Rydberg blockade on a 26-site patch of the triangular lattice, at detuning Δ = 1

26 atoms sit on a triangular grid of spacing 1 (dots are empty):
   1   2   .   3   4
 5   6   7   8   9  10
  11  12  13  14  15
16  17  18  19  20  21
   .  22  23  24   .
 .   .  25  26   .   .
A radius of 1.3 blockades 57 pairs. No such pair may be doubly excited. In units of half the Rabi frequency, H = −Σ σˣᵢ − Δk on the allowed configurations, where k counts excited atoms and Δ = 1. Bound the lowest energy E₀.

Bounds, including those on Hψ/ψ, ⟨k⟩ and the cliques' levels, are rounded outwards (lower ones down, upper ones up). Widths come from the printed bounds.

Keeping the blockade only inside the cliques {1,5,6}, {2,7}, {3,8}, {4,9,10}, {11,16,17}, {12,13,18}, {14,19}, {15,20,21}, {22,25}, {23,24,26} enlarges the space, which can only lower the energy. Each clique is then a superatom whose drive grows as √size, with lowest level −(1 + √(1 + 4×3))/2 > −2.303 and −(1 + √(1 + 4×2))/2 = −2, so E₀ ≥ −6×2.303 − 4×2 = −21.818.

Off-diagonal elements are ≤ 0, so E₀ ≥ min Hψ/ψ for any ψ > 0 (Barta). The N(k) configurations with k excitations leave at most F(k) atoms free to be excited. Take ψ = 0.84ᵏ. Then Hψ/ψ (last column) is lowest for an excited set that leaves the most free:
k | N | such a set | its free atoms | F | −k/0.84 − k − 0.84F ≥
0 | 1 | {} | {1…26} | 26 | −21.84
1 | 26 | {16} | {1…10,12,13,14,15,18…26} | 23 | −21.52
2 | 268 | {2,5} | {3,4,8,9,10,12…26} | 20 | −21.19
3 | 1418 | {2,5,16} | {3,4,8,9,10,12,13,14,15,18…26} | 18 | −21.7
4 | 4179 | {2,5,12,16} | {3,4,8,9,10,14,15,19…26} | 15 | −21.37
5 | 7006 | {2,3,5,10,16} | {12,13,14,18…26} | 12 | −21.04
6 | 6608 | {2,3,5,10,16,21} | {12,13,14,18,19,22…26} | 10 | −21.55
7 | 3429 | {2,3,5,10,12,16,21} | {14,19,22…26} | 7 | −21.22
8 | 984 | {2,3,5,10,12,14,16,21} | {22…26} | 5 | −21.73
9 | 156 | {1,3,7,10,14,18,21,24,25} | {11,16} | 2 | −21.4
10 | 11 | {1,3,7,10,11,14,18,21,24,25} | {} | 0 | −21.91
So this ψ gives E₀ ≥ −21.91. From above, ψ = 0.9ᵏ weights the rows by N×0.81ᵏ ≈ 1, 21.1, 176, 754, 1799, 2443, 1866, 784, 182, 23.4, 1.34. The unrounded weights give ⟨k⟩ ≥ 5.019, so E₀ ≤ −(1 + 2/0.9)⟨k⟩ ≤ −16.17.

Now let ψ be any function of k. Barta gives E₀ ≥ −21.39 if every ratio r(k) = ψ(k+1)/ψ(k) has F(k)r(k) ≤ 21.39 − k − k/r(k−1). Rounding each down:
  r(0) = 21.39/26 → 0.8226
  r(1) = (21.39 − 1 − 1/0.8226)/23 → 0.8336
  r(2) = (21.39 − 2 − 2/0.8336)/20 → 0.8495
  r(3) = (21.39 − 3 − 3/0.8495)/18 → 0.8254
  r(4) = (21.39 − 4 − 4/0.8254)/15 → 0.8362
  r(5) = (21.39 − 5 − 5/0.8362)/12 → 0.8675
  r(6) = (21.39 − 6 − 6/0.8675)/10 → 0.8473
  r(7) = (21.39 − 7 − 7/0.8473)/7 → 0.8754
  r(8) = (21.39 − 8 − 8/0.8754)/5 → 0.8502
  r(9) = (21.39 − 9 − 9/0.8502)/2 → 0.9021
and finally 21.39 − 10 − 10/0.9021 ≈ 0.30 ≥ 0. This is a tridiagonal eigenproblem with squared off-diagonals (k+1)F(k) = 26, 46, 60, 72, 75, 72, 70, 56, 45, 20. Rayleigh's upper bound replaces F(k) by its mean (k+1)N(k+1)/N(k), giving 26, 2²×268/26 ≈ 41.2, 3²×1418/268 ≈ 47.6, 4²×4179/1418 ≈ 47.2, 5²×7006/4179 ≈ 41.9, 6²×6608/7006 ≈ 34.0, 7²×3429/6608 ≈ 25.4, 8²×984/3429 ≈ 18.4, 9²×156/984 ≈ 12.8, 10²×11/156 ≈ 7.05.

Or each excited atom brings its own factor:
atoms | neighbours | factor | true occupation ≈
16, 21 | 16: {11,17} | 0.91 | 0.65
1, 4 | 1: {2,5,6} | 0.91 | 0.08
2, 3 | 2: {1,6,7} | 0.96 | 0.51
5, 10 | 5: {1,6,11} | 0.96 | 0.58
25, 26 | 25: {22,23,26} | 0.91 | 0.26
22, 24 | 22: {17,18,23,25} | 0.91 | 0.34
7, 8 | 7: {2,6,8,12,13} | 0.91 | 0.11
11, 15 | 11: {5,6,12,16,17} | 0.91 | 0.02
17, 20 | 17: {11,12,16,18,22} | 0.46 | 0.01
6, 9 | 6: {1,2,5,7,11,12} | 0.33 | 0.01
12, 14 | 12: {6,7,11,13,17,18} | 0.91 | 0.40
13 | 13: {7,8,12,14,18,19} | 0.46 | 0.02
18, 19 | 18: {12,13,17,19,22,23} | 0.91 | 0.15
23 | 23: {18,19,22,24,25,26} | 0.46 | 0.01
Of the 24,086 configurations, none is worse than the first of these three:
  none excited, all free: −16×0.91 − 4×0.96 − 2×0.33 − 4×0.46 ≥ −20.900
  {1,3,7,10,14,16,18,21,24,25} excited, none free: −10 − 8/0.91 − 2/0.96 ≥ −20.875
  {1,3,7,10,11,14,18,21,24,25} excited, none free: −10 − 8/0.91 − 2/0.96 ≥ −20.875
So E₀ ≥ −20.900, against −21.91 with one factor.

Barta's and Rayleigh's bounds, each optimized separately, with parameters counted after symmetry and widths relative to the 7.5617 that driving provably gains below −10:
  ψ(k), from the two tridiagonal eigenvalues (10 parameters): [−21.3863, −16.2977], 67%
  a factor per excited atom (14 parameters, 0.2 s): [−20.8786, −17.3957], 46%
  × a function of k (23 parameters, 0.3 s): [−19.9753, −17.4093], 34%
  × a factor per free atom (36 parameters, 1 s): [−18.2142, −17.5254], 9.1%
  × pair factors at distance 2 in the blockade graph (74 parameters, 12 s): [−17.8957, −17.5414], 4.7%
  eigenvector (all 24,086 configurations, 0.1 s): [−17.5618, −17.5617]

Eigenvectors also give E₀ ≥ −16.077 at Δ = 0.75 and −19.2139 at 1.25. By concavity in Δ, the ground state's ⟨k⟩ lies between 4(17.5617 − 16.077) = 5.9388 and 4(19.2139 − 17.5617) = 6.6088.